A lower bound worked in full for dinitrogen tetroxide (N₂O₄), (4e, 4o)

The model geometry is planar D2h, with these bond lengths in Å: N1–O1, N1–O2, N2–O3, N2–O4 1.18; N1–N2 1.71. Angle: O1–N1–N2 112°. H is the Coulomb Hamiltonian of 4 electrons in the 4 natural orbitals of a ¹Ag CASSCF/cc-pVDZ solution, with 21 inner orbitals (6 ag, 1 b₂g, 4 b₃g, 5 b₁u, 4 b₂u, 1 b₃u) kept full.

Orbitals (D2h labels; main atomic weights):
1 (b₁g), 2 (au): nonbonding π; O 2p 99%
3 (b₃u): π*(N–O); O 2p 58%, N 2p 38%
4 (b₂g): π*(N–O, N–N); O 2p 51%, N 2p 45%

With E_pq = Σ_σ a†_pσ a_qσ, and leaving out the constant energy of the nuclei and inner orbitals, H = Σ h_pq E_pq + ½ Σ (pq|rs)(E_pq E_rs − δ_qr E_ps). The integrals below, rounded to whole millihartrees (mEh), define this finite model, whose lower bounds say nothing about the continuum. Those not related to them by permutation symmetry are zero.
h₁₁ = −1387, h₂₂ = −1378, h₃₃ = −1094, h₄₄ = −1021
(11|11) = 344, (22|22) = 348, (33|33) = 366, (44|44) = 376, (11|22) = 346, (11|33) = 344, (11|44) = 343, (22|33) = 346, (22|44) = 345, (33|44) = 369
(12|12) = 168, (13|13) = 102, (14|14) = 82, (23|23) = 94, (24|24) = 94, (34|34) = 159
(12|34) = 152, (13|24) = 98, (14|23) = 88

Enclose its lowest singlet energy E by a trial state and a certificate short enough to check.

Energy bounds are rounded outwards (lower ones down, upper ones up), and floors on eigenvalues and the certificate's constant are rounded down. Gaps come from the printed energies.

The determinant Φ with occupations |2200⟩ has E₀ = 2h₁₁ + 2h₂₂ + (11|11) + (22|22) + 4(11|22) − 2(12|12) = −3790. These orthogonal functions have its spin:
E₃₁²Φ/2, with coupling to Φ (13|13) = 102, lies −2h₁₁ + 2h₃₃ − (11|11) + (33|33) − 4(11|22) + 4(22|33) + 2(12|12) − 2(23|23) = 756 above it
E₃₂E₄₁Φ, with squared norm 4 and coupling to Φ −2(13|24) + 4(14|23) = 156
E₄₂²Φ/2, with coupling to Φ (24|24) = 94
E₃₂²Φ/2, with coupling to Φ (23|23) = 94
On Φ and these, H − E₀ has the lower triangle [0; 102, 756; 156, −500, 3670; 94, 0, −500, 902; 94, 168, 48, 159, 710]. The coefficients 1, −0.16, −0.08, −0.13, −0.06 give E ≤ −3790 − 49.7118/1.0717 ≤ −3836.38. Full CI, which is numerically exact, gives E ≤ −3881.062, so the correlation energy E₀ − E is 91.062 mEh.

On 4 electrons, H is a sum over pairs of K = (h + h′)/3 + v, where h and h′ act on the pair's two electrons and v is their repulsion. A singlet has on average 3 singlet and 3 triplet pairs. Each costs at least K's lowest eigenvalue for its spin (the D condition). The normalized pair 11 has 2×(−1387)/3 + 344 = −580.7, and 12 has (−1387 − 1378)/3 + 346 ± 168. Here are K's blocks, as rounded lower triangles, each with a floor on its eigenvalues that was proved by exact elimination.
Singlet 11, 22, 33, 44: [−580.7; 168.0, −570.7; 102.0, 94.0, −363.3; 82.0, 94.0, 159.0, −304.7] ≥ −744.2
Singlet 12, 34: [−407.7; 186.0, −177.0] ≥ −511.3
Singlet 13, 24: [−381.0; 240.0, −360.7] ≥ −611.1
Singlet 14, 23: [−377.7; 250.0, −384.0] ≥ −630.9
Triplet 12, 34: [−743.7; 10.0, −495.0] ≥ −744.2
Triplet 13, 24: [−585.0; 64.0, −548.7] ≥ −633.4
Triplet 14, 23: [−541.7; 54.0, −572.0] ≥ −613.0
So E ≥ −3×744.2 − 3×744.2 = −4465.2, a gap of 641% of the correlation energy.

Holes give the Q condition. The full shell has the Fock elements F₁₁ = −1387 + 344 + 2×346 − 168 + 2×344 − 102 + 2×343 − 82 = 671, F₂₂ = −1378 + 348 + 2×346 − 168 + 2×346 − 94 + 2×345 − 94 = 688, F₃₃ = −1094 + 366 + 2×344 − 102 + 2×346 − 94 + 2×369 − 159 = 1035 and F₄₄ = −1021 + 376 + 2×343 − 82 + 2×345 − 94 + 2×369 − 159 = 1134, and the energy tr(h + F) = −1352. Its 4 holes have −F for h and the same repulsion, and form 3 singlet and 3 triplet pairs.
Singlet 11, 22, 33, 44: [−103.3; 168.0, −110.7; 102.0, 94.0, −324.0; 82.0, 94.0, 159.0, −380.0] ≥ −514.0
Singlet 12, 34: [61.0; 186.0, −195.0] ≥ −292.8
Singlet 13, 24: [−122.7; 240.0, −168.3] ≥ −386.6
Singlet 14, 23: [−176.7; 250.0, −134.3] ≥ −406.4
Triplet 12, 34: [−275.0; 10.0, −513.0] ≥ −513.5
Triplet 13, 24: [−326.7; 64.0, −356.3] ≥ −407.2
Triplet 14, 23: [−340.7; 54.0, −322.3] ≥ −386.3
So E ≥ −1352 − 3×514.0 − 3×513.5 = −4434.5, a gap of 608%.

Subtracting squares first does better. Let γ_pq = ⟨E_pq⟩ and Γ_pq,rs = Σ_στ ⟨a†_pσ a†_qτ a_sτ a_rσ⟩ = Γ_qp,sr = Γ_rs,pq in a real state, so that ⟨H⟩ = Σ h_pq γ_pq + ½ Σ (pr|qs) Γ_pq,rs. ‖B‖² is ⟨B†B⟩ summed over any spin components, and P†_pq = a†_p↑a†_q↓ + a†_q↑a†_p↓ (one term if p = q).
s₁ = ‖P†₁₂ + 0.24P†₃₄‖² = 2.1152 − γ₁₁ − γ₂₂ − 0.0576γ₃₃ − 0.0576γ₄₄ + Γ₁₂,₁₂ + Γ₁₂,₂₁ + 0.0576Γ₃₄,₃₄ + 0.0576Γ₃₄,₄₃ + 0.48Γ₁₂,₃₄ + 0.48Γ₁₂,₄₃
s₂ = ‖P†₂₂ + 0.91P†₁₁ + 0.27P†₃₃ + 0.19P†₄₄‖² = 1.9371 − 0.8281γ₁₁ − γ₂₂ − 0.0729γ₃₃ − 0.0361γ₄₄ + 0.41405Γ₁₁,₁₁ + 0.5Γ₂₂,₂₂ + 0.03645Γ₃₃,₃₃ + 0.01805Γ₄₄,₄₄ + 0.91Γ₁₁,₂₂ + 0.2457Γ₁₁,₃₃ + 0.1729Γ₁₁,₄₄ + 0.27Γ₂₂,₃₃ + 0.19Γ₂₂,₄₄ + 0.0513Γ₃₃,₄₄
s₃ = ‖E₁₃ + 0.76E₂₄ + 0.27E₃₁ + 0.24E₄₂‖² = 0.0729γ₁₁ + 0.0576γ₂₂ + γ₃₃ + 0.5776γ₄₄ + 1.0729Γ₁₃,₃₁ + 0.6352Γ₂₄,₄₂ + 0.54Γ₁₁,₃₃ + 0.8904Γ₁₂,₃₄ + 1.6496Γ₁₄,₃₂ + 0.3648Γ₂₂,₄₄
s₄ = ‖E₂₃ + 0.97E₁₄ + 0.22E₃₂ + 0.17E₄₁‖² = 0.0289γ₁₁ + 0.0484γ₂₂ + γ₃₃ + 0.9409γ₄₄ + 0.9698Γ₁₄,₄₁ + 1.0484Γ₂₃,₃₂ + 0.3298Γ₁₁,₄₄ + 0.7668Γ₁₂,₄₃ + 2.0148Γ₁₃,₄₂ + 0.44Γ₂₂,₃₃
s₅ = ‖P†₁₁ − 0.92P†₂₂ + 0.05P†₃₃ − 0.02P†₄₄‖² = 1.8493 − γ₁₁ − 0.8464γ₂₂ − 0.0025γ₃₃ − 0.0004γ₄₄ + 0.5Γ₁₁,₁₁ + 0.4232Γ₂₂,₂₂ + 0.00125Γ₃₃,₃₃ + 0.0002Γ₄₄,₄₄ − 0.92Γ₁₁,₂₂ + 0.05Γ₁₁,₃₃ − 0.02Γ₁₁,₄₄ − 0.046Γ₂₂,₃₃ + 0.0184Γ₂₂,₄₄ − 0.001Γ₃₃,₄₄

In ⟨H⟩ − 160.2s₁ − 175.8s₂ − 49.4s₃ − 31s₄ − 1.1s₅, these coefficients change:
constant: −2.1152×160.2 − 1.9371×175.8 − 1.8493×1.1 ≥ −681.44
γ₁₁: −1387 + 160.2 + 0.8281×175.8 − 0.0729×49.4 − 0.0289×31 + 1.1 ≈ −1084.62
γ₂₂: −1378 + 160.2 + 175.8 − 0.0576×49.4 − 0.0484×31 + 0.8464×1.1 ≈ −1045.41
γ₃₃: −1094 + 0.0576×160.2 + 0.0729×175.8 − 49.4 − 31 + 0.0025×1.1 ≈ −1152.35
γ₄₄: −1021 + 0.0576×160.2 + 0.0361×175.8 − 0.5776×49.4 − 0.9409×31 + 0.0004×1.1 ≈ −1063.13
Γ₁₁,₁₁: 172 − 0.41405×175.8 − 0.5×1.1 ≈ 98.66
Γ₁₂,₁₂: 346 − 160.2 = 185.8
Γ₁₂,₂₁: 168 − 160.2 = 7.8
Γ₁₃,₃₁: 102 − 1.0729×49.4 ≈ 49
Γ₁₄,₄₁: 82 − 0.9698×31 ≈ 51.94
Γ₂₂,₂₂: 174 − 0.5×175.8 − 0.4232×1.1 ≈ 85.63
Γ₂₃,₃₂: 94 − 1.0484×31 ≈ 61.5
Γ₂₄,₄₂: 94 − 0.6352×49.4 ≈ 62.62
Γ₃₃,₃₃: 183 − 0.03645×175.8 − 0.00125×1.1 ≈ 176.59
Γ₃₄,₃₄: 369 − 0.0576×160.2 ≈ 359.77
Γ₃₄,₄₃: 159 − 0.0576×160.2 ≈ 149.77
Γ₄₄,₄₄: 188 − 0.01805×175.8 − 0.0002×1.1 ≈ 184.83
Γ₁₁,₂₂: 168 − 0.91×175.8 + 0.92×1.1 ≈ 9.03
Γ₁₁,₃₃: 102 − 0.2457×175.8 − 0.54×49.4 − 0.05×1.1 ≈ 32.07
Γ₁₁,₄₄: 82 − 0.1729×175.8 − 0.3298×31 + 0.02×1.1 ≈ 41.4
Γ₁₂,₃₄: 196 − 0.48×160.2 − 0.8904×49.4 ≈ 75.12
Γ₁₂,₄₃: 176 − 0.48×160.2 − 0.7668×31 ≈ 75.33
Γ₁₃,₄₂: 176 − 2.0148×31 ≈ 113.54
Γ₁₄,₃₂: 196 − 1.6496×49.4 ≈ 114.51
Γ₂₂,₃₃: 94 − 0.27×175.8 − 0.44×31 + 0.046×1.1 ≈ 32.94
Γ₂₂,₄₄: 94 − 0.19×175.8 − 0.3648×49.4 − 0.0184×1.1 ≈ 42.56
Γ₃₃,₄₄: 159 − 0.0513×175.8 + 0.001×1.1 ≈ 149.98
Sharing each, unrounded, among its equal moments gives new integrals, and a new K.
Singlet 11, 22, 33, 44: [−525.76; 9.03, −525.67; 32.07, 32.94, −415.05; 41.40, 42.56, 149.98, −339.10] ≥ −534.95
Singlet 12, 34: [−516.41; 75.23, −228.95] ≥ −534.91
Singlet 13, 24: [−352.66; 208.77, −295.23] ≥ −534.69
Singlet 14, 23: [−320.98; 209.25, −325.09] ≥ −532.30
Triplet 12, 34: [−532.01; −0.11, −528.49] ≥ −532.02
Triplet 13, 24: [−450.66; 95.23, −420.47] ≥ −531.99
Triplet 14, 23: [−424.85; 94.75, −448.09] ≥ −531.93
So E ≥ −681.44 − 3×534.95 − 3×532.02 = −3882.35, a gap of 1.4%, and with the short trial state −3882.35 ≤ E ≤ −3836.38.

What each square buys, with the weights optimized afresh each time:
square | E ≥ with those up to it | E ≥ with all but it
s₁ | −4175 | −4175
s₂ | −3907.3 | −4174
s₃ | −3892.2 | −3905.2
s₄ | −3882.6 | −3888.7
s₅ | −3882.3 | −3882.6

A semidefinite program over all squares of aa, a†a† and a†a (DQG) certifies −3881.162 (a gap of 0.11%, in 0.04 s). Adding T1 and T2′, the sums of two squares of cubic operators whose three-electron terms cancel, gives −3881.063 (exact but for rounding).